Order of two Bloch levels at Γ in an orthorhombic lattice with space group Pbca

A particle in the infinite continuum has H = −∇² + V, with

V = −2.5 C₁ + 2 C₂ − 4 C₃
C₁ = cos x cos y cos z
C₂ = sin x sin 2z
C₃ = cos x sin y sin 2z

The coordinates are the phases bᵢ·r of the cell's reciprocal basis, so ∇² = ∂x² + 1.5∂y² + 0.5∂z², with energies in units of ħ²b₁²/2m. Reciprocal vectors G = (h, j, l) have integer entries, and |G|² = h² + 1.5j² + 0.5l².

At Bloch vector k = (0, 0, 0), sector A is even under (x, y, z) → (−x + π, y + π, z) and (x + π, y, −z + π), and odd under (x, −y + π, z + π). Sector B is even under (−x + π, y + π, z), and odd under (x, −y + π, z + π) and (x + π, y, −z + π). Bound their lowest levels, E_A and E_B, and Δ = E_B − E_A.

Bounds are rounded outwards (lower ones down, upper ones up), and each term in a sum's upper bound is rounded up. Percentages, and bounds on Δ for this V, come from the printed numbers.

Term by term V ≥ −(2.5×1 + 2×1 + 4×1) = −8.5, and subdividing the cell proves V ≥ v = −4.83.

Sector A has symmetrized waves of kinetic energy 0.5, 1.5, 3, …, of which six are needed.

function | kinetic energy t | mean square
f₁ = sin z | 0.5 | 1/2
f₂ = sin x cos z | 1.5 | 1/4
f₃ = cos x sin y cos z | 3 | 1/8
f₄ = cos x cos y sin 2z | 4.5 | 1/8
f₅ = sin x cos 3z | 5.5 | 1/4
f₆ = cos x sin y cos 3z | 7 | 1/8

C₁f₁ = (1/2) f₄
C₂f₁ = (1/2) f₂ − (1/2) f₅
C₃f₁ = (1/2) f₃ − (1/2) f₆
Vf₁ = f₂ − 2 f₃ − 1.25 f₄ − f₅ + 2 f₆

So f₁ has energy θ = 0.5, and squared couplings (after normalization) w₂ = 1²/2 = 0.5, w₃ = 2²/4 = 1, w₄ = 1.25²/4 = 0.390625, w₅ = 1²/2 = 0.5 and w₆ = 2²/4 = 1. W = V − v is nonnegative with mean 4.83 in f₁, so Cauchy–Schwarz gives W ≥ |Wf₁⟩⟨Wf₁|/⟨f₁, Wf₁⟩ (Aronszajn). This rank-one term lifts the lowest level of −∇² + v from −4.33 to at least E, for any E between that and the next level, −3.33, at which Σ w/(t + v − E) ≤ 4.83²/(E + 4.33) − 4.83. At E = −3.36 the left side is 0.5/0.03 + 1/1.53 + 0.390625/3.03 + 0.5/4.03 + 1/5.53 ≤ 16.667 + 0.654 + 0.129 + 0.125 + 0.181 = 17.756 and the right is at least 19.22, so E_A ≥ −3.36. V averages 0 in f₂, so f₁ + u f₂ has energy (0.5 + u + 0.75 u²)/(1 + 0.5 u²), and u = −0.73 gives E_A ≤ 0.14.

Sector B starts at t = 0.5, 1.5, 2.5, …, of which seven are needed.

function | t | mean square
g₁ = cos z | 0.5 | 1/2
g₂ = sin x sin z | 1.5 | 1/4
g₃ = cos x cos y | 2.5 | 1/4
g₄ = cos x sin y sin z | 3 | 1/8
g₅ = cos x cos y cos 2z | 4.5 | 1/8
g₆ = sin x sin 3z | 5.5 | 1/4
g₇ = cos x sin y sin 3z | 7 | 1/8

C₁g₁ = (1/2) g₃ + (1/2) g₅
C₂g₁ = (1/2) g₂ + (1/2) g₆
C₃g₁ = (1/2) g₄ + (1/2) g₇
Vg₁ = g₂ − 1.25 g₃ − 2 g₄ − 1.25 g₅ + g₆ − 2 g₇

Here θ = 0.5, and w₂ = 1²/2 = 0.5, w₃ = 1.25²/2 = 0.78125, w₄ = 2²/4 = 1, w₅ = 1.25²/4 = 0.390625, w₆ = 1²/2 = 0.5 and w₇ = 2²/4 = 1. Now W has mean 4.83, and E = −3.36 lies between −4.33 and −3.33. The sum is 0.5/0.03 + 0.78125/1.03 + 1/1.53 + 0.390625/3.03 + 0.5/4.03 + 1/5.53 ≤ 16.667 + 0.759 + 0.654 + 0.129 + 0.125 + 0.181 = 18.515, against 4.83²/0.97 − 4.83 ≥ 19.22, so E_B ≥ −3.36. V averages 0 in g₂, so g₁ + u g₂ has energy (0.5 + u + 0.75 u²)/(1 + 0.5 u²), and u = −0.73 gives E_B ≤ 0.14.

So far −3.5 ≤ Δ ≤ 3.5, which leaves the order open. Now let P project on a sector's n functions of least kinetic energy, listed above or not. Ritz's upper bound ignores the rest. Schur's lower bound keeps the couplings to them, but lowers V to −4.83 among them. Aronszajn's lowers W = V + 4.83 ≥ 0 to WP(PWP)⁻¹PW, and also bounds the second level, which Temple's inequality needs.

sector | n | Ritz (upper) | Schur | Aronszajn | Temple | (upper − best lower)/splitting | time
A | 1 | 0.50 | −3.50 | −3.36 | no bound | 2495% | 5 ms
A | 3 | −0.12 | −1.39 | −1.13 | no bound | 653% | 5 ms
A | 8 | −0.35 | −0.88 | −0.78 | −1.82 | 278% | 5 ms
A | 18 | −0.532 | −0.608 | −0.600 | −0.818 | 44% | 6 ms
A | 41 | −0.5740 | −0.5789 | −0.5786 | −0.6113 | 3.0% | 11 ms
A | 96 | −0.577682 | −0.577723 | −0.577722 | −0.578302 | 0.026% | 24 ms
A | 213 | −0.57771738 | −0.57771743 | −0.57771743 | −0.57771841 | 3.2×10⁻⁵% | 0.1 s
B | 1 | 0.50 | −3.54 | −3.36 | no bound | 2495% | 5 ms
B | 3 | −0.10 | −2.35 | −2.09 | no bound | 1286% | 3 ms
B | 7 | −0.45 | −1.07 | −0.98 | −2.29 | 343% | 5 ms
B | 16 | −0.690 | −0.758 | −0.751 | −0.956 | 39% | 5 ms
B | 39 | −0.7293 | −0.7334 | −0.7332 | −0.7601 | 2.5% | 9 ms
B | 88 | −0.732371 | −0.732445 | −0.732443 | −0.733357 | 0.047% | 19 ms
B | 194 | −0.73243393 | −0.73243413 | −0.73243413 | −0.73243835 | 0.00013% | 76 ms

Hence −0.15471675 ≤ Δ ≤ −0.15471650, and B is lower. Among all the levels at this k (uncertified), E_A is band 3 and E_B is band 2.

First-order perturbation theory gives Δ = 0, missing the splitting. Second order gives 0.5 − 0.5/1 − 1/2.5 − 0.390625/4 − 0.5/5 − 1/6.5 ≈ −0.7515 for A, which is provably too low, by about 112% of |Δ|. For B it gives 0.5 − 0.5/1 − 0.78125/2 − 1/2.5 − 0.390625/4 − 0.5/5 − 1/6.5 ≈ −1.1421, which is provably too low, by about 265% of |Δ|.

By Hellmann–Feynman, ⟨C⟩ is a level's slope in that term's amplitude. Every term has mean 0 in f₁ and g₁. The means in the converged states are uncertified, and the last column is proved.

term | mean in state A | in state B | Δ without the term
C₁ | 0.09 | 0.22 | [−0.000001, 0.000001]
C₂ | −0.35 | −0.29 | [−0.232, −0.231]
C₃ | 0.25 | 0.23 | [−0.201, −0.200]